Free energy of the Ising model with couplings of both signs in a field on the hyperhoneycomb lattice with two types of bond

The infinite hyperhoneycomb lattice has sites A, B, C and D in each cell (x,y,z). With a bare letter meaning cell 0, the bonds of type 1 are the translates of A–B, A–B(0,−1,0), C–D and C–D(−1,0,0); those of type 2 are the translates of A–D(0,0,−1) and B–C. Each site has a spin + or −, and δᵢⱼ is 1 for equal spins and 0 otherwise, while uᵢ is 1 for + and 0 for −. The Boltzmann weight has a factor (1/2)^δᵢⱼ for each bond of type 1, (5/3)^δᵢⱼ for each bond of type 2 and (4/3)^uᵢ for each site. Up to a shift of the energy's zero, that is H = −ΣJσᵢσⱼ − hΣσᵢ with βJ₁ = −0.347, βJ₂ = 0.255 and βh = 0.144. Z sums these weights on a box of N sites with free boundaries. Bound p = lim (ln Z)/N, which is −βf per site.

Bounds are rounded outwards (lower ones down, upper ones up), and the gaps between them come from the printed numbers.

Give the states +, − independent probabilities (5/9, 4/9) on every site. By Gibbs–Bogoliubov, p is at least any state's entropy plus its mean log weight, here 0.6870 + (41/81) ln(1/2) + (41/162) ln(5/3) + (5/9) ln(4/3), so p ≥ 0.6252.

Order the sites by z, then y, then x, then letter, and write the weight as a product of one factor W per site, which depends on that site and on a few earlier ones, its shield. Summing over the last site turns its W into a number R(shield), and so on backwards, so each site multiplies Z by between min R and max R. Moving a positive factor from some sites in one W to their translates in another leaves p unchanged, and can make R more even. Each site is numbered 0, and its shield 1, 2, … is the first k of its list, but always includes those before the semicolon, with which it interacts.
A: B(0,−1,0), D(0,0,−1); D(−1,0,0), D(0,1,−1), D(0,2,−1), D(0,3,−1), B(1,−1,0), D(1,1,−1), D(0,−1,0), D(1,0,−1)
B: A; D(−1,0,0), D(0,1,−1), D(0,2,−1), D(0,3,−1), B(1,−1,0), D(1,1,−1), D(0,−1,0), D(1,0,−1), D(1,2,−1)
C: B, D(−1,0,0); B(1,−1,0), D(0,−1,0), D(1,1,−1), D(1,0,−1), B(2,−1,0), D(1,−1,0), D(2,1,−1), D(1,2,−1)
D: C; B(1,−1,0), D(0,−1,0), D(1,1,−1), D(1,0,−1), B(2,−1,0), D(1,−1,0), D(2,1,−1), D(1,2,−1), D(0,−2,0)

With nothing moved, only the sites that interact with site 0 matter.
A: W = (1/2)^δ₀₁ · (5/3)^δ₀₂ · (4/3)^u₀, so R(++) = 10/9 + 1 = 19/9, R(+−) = 2/3 + 5/3 = 7/3, R(−+) = 20/9 + 1/2 = 49/18, R(−−) = 4/3 + 5/6 = 13/6.
B: W = (1/2)^δ₀₁ · (4/3)^u₀, so R(+) = 2/3 + 1 = 5/3, R(−) = 4/3 + 1/2 = 11/6.
C: W = (1/2)^δ₀₂ · (5/3)^δ₀₁ · (4/3)^u₀, so R(++) = 10/9 + 1 = 19/9, R(+−) = 20/9 + 1/2 = 49/18, R(−+) = 2/3 + 5/3 = 7/3, R(−−) = 4/3 + 5/6 = 13/6.
D: W = (1/2)^δ₀₁ · (4/3)^u₀, so R(+) = 2/3 + 1 = 5/3, R(−) = 4/3 + 1/2 = 11/6.
Hence 19/9 × 5/3 × 19/9 × 5/3 ≤ e^(4p) ≤ 49/18 × 11/6 × 49/18 × 11/6, and 0.629 ≤ p ≤ 0.804.

At k = 1, move factors from 1 of A to 0 of B; 2 of A to 0 of D; 1 of B to 0 of A; 1 of C to 0 of B; 2 of C to 0 of D and 1 of D to 0 of C.
A: W = (1/2)^δ₀₁ · (5/3)^δ₀₂ · (4/3)^u₀ · (16/15)^u₁ · (21/22)^u₂ · (11/12)^u₀, so R(++) = 1.037 + 1.018 = 2.055, R(+−) = 0.652 + 1.778 = 2.430, R(−+) = 1.9444 + 0.4773 ≈ 2.422, R(−−) = 1.2222 + 0.8333 ≈ 2.056.
B: W = (1/2)^δ₀₁ · (4/3)^u₀ · (15/16)^u₀ · (12/11)^u₁ · (22/21)^u₀, so R(+) = 5/7 + 12/11 = 139/77, R(−) = 55/42 + 1/2 = 38/21.
C: W = (1/2)^δ₀₂ · (5/3)^δ₀₁ · (4/3)^u₀ · (21/22)^u₁ · (16/15)^u₂ · (11/12)^u₀, so R(++) = 1.037 + 1.018 = 2.055, R(+−) = 1.9444 + 0.4773 ≈ 2.422, R(−+) = 0.652 + 1.778 = 2.430, R(−−) = 1.2222 + 0.8333 ≈ 2.056.
D: W = (1/2)^δ₀₁ · (4/3)^u₀ · (22/21)^u₀ · (15/16)^u₀ · (12/11)^u₁, so R(+) = 5/7 + 12/11 = 139/77, R(−) = 55/42 + 1/2 = 38/21.
Hence, rounding outwards, 2.055 × 139/77 × 2.055 × 139/77 ≤ e^(4p) ≤ 2.430 × 38/21 × 2.430 × 38/21, and 0.655 ≤ p ≤ 0.741.

At k = 2, move factors from 1,2 of C to 0,2 of B; 1 of A to 0 of B; 2 of A to 0 of D; 1 of B to 0 of A; 1 of C to 0 of B; 2 of C to 0 of D and 1 of D to 0 of C.
A: W = (1/2)^δ₀₁ · (5/3)^δ₀₂ · (4/3)^u₀ · (15/14)^(−u₀ + u₁) · (19/20)^u₂, so R(++) = 1.05556 + 1.01786 ≈ 2.073, R(+−) = 0.6667 + 1.7857 ≈ 2.452, R(−+) = 1.970 + 0.475 = 2.445, R(−−) = 1.2444 + 0.8333 ≈ 2.078.
B: W = (1/2)^δ₀₁ · (4/3)^u₀ · (11/13)^δ₀₂ · (14/15)^(u₀ − u₁) · (22/21)^u₀, so R(++) = 0.591 + 1.071 = 1.662, R(+−) = 0.698 + 0.907 = 1.605, R(−+) = 1.103 + 0.500 = 1.603, R(−−) = 1.304 + 0.423 = 1.727.
C: W = (1/2)^δ₀₂ · (5/3)^δ₀₁ · (4/3)^u₀ · (13/11)^δ₁₂ · (21/22)^u₁ · (16/15)^u₂ · (10/11)^u₀, so R(++) = 1.2155 + 1.2033 ≈ 2.419, R(+−) = 1.9284 + 0.4773 ≈ 2.406, R(−+) = 0.646 + 1.778 = 2.424, R(−−) = 1.4325 + 0.9848 ≈ 2.417.
D: W = (1/2)^δ₀₁ · (4/3)^u₀ · (20/19)^u₀ · (15/16)^u₀ · (11/10)^u₁, so R(++) = R(+−) = 55/76 + 11/10 = 693/380, R(−+) = R(−−) = 25/19 + 1/2 = 69/38.
Hence, rounding outwards, 2.073 × 1.603 × 2.405 × 69/38 ≤ e^(4p) ≤ 2.453 × 1.727 × 2.425 × 693/380, and 0.668 ≤ p ≤ 0.733.

Next, arbitrary moved factors are optimized for each side separately, the lower one by a local search. The upper bound is then the Markov entropy decomposition, which replaces the entropy per site by that of a site given its shield. Gaps are relative to Δ = p − 0.6181, the gain over uniformly random states, which is 0.0808 at the midpoint of the best bounds.
k | shield states | p ≥ | p ≤ | gap/Δ | time
1 | 12 | 0.656 | 0.737 | 100% | 0.2 s
2 | 16 | 0.676 | 0.724 | 59% | 0.3 s
3 | 32 | 0.691 | 0.708 | 21% | 0.2 s
4 | 64 | 0.6965 | 0.7017 | 6.4% | 0.3 s
6 | 256 | 0.6983 | 0.6997 | 1.7% | 0.4 s
8 | 1,024 | 0.69847 | 0.69941 | 1.2% | 1 s
10 | 4,096 | 0.69865 | 0.69921 | 0.69% | 16 s

The Bethe approximation, 0.69890, is not excluded by the bounds. At k = 6, the upper bound is 0.804 with nothing moved, 0.7366 with one-site factors, 0.7000 with pairs and 0.6997 with triples, as with all factors.

The local distribution that attains the k = 10 upper bound has, uncertified, ⟨δᵢⱼ⟩ = 0.338 on type 1, ⟨δᵢⱼ⟩ = 0.629 on type 2 and ⟨uᵢ⟩ = 0.540, against 0.506, 0.506 and 0.556 in the product state. With the weight (4/3)^(uᵢ) changed to w^(uᵢ), w = 80/63 gives p ≤ 0.67304 and w = 7/5 gives p ≤ 0.72572. As p is convex in ln w, with slope ⟨uᵢ⟩, chords to p ≥ 0.69865 prove 0.524 ≤ ⟨uᵢ⟩ ≤ 0.555, averaged over sites.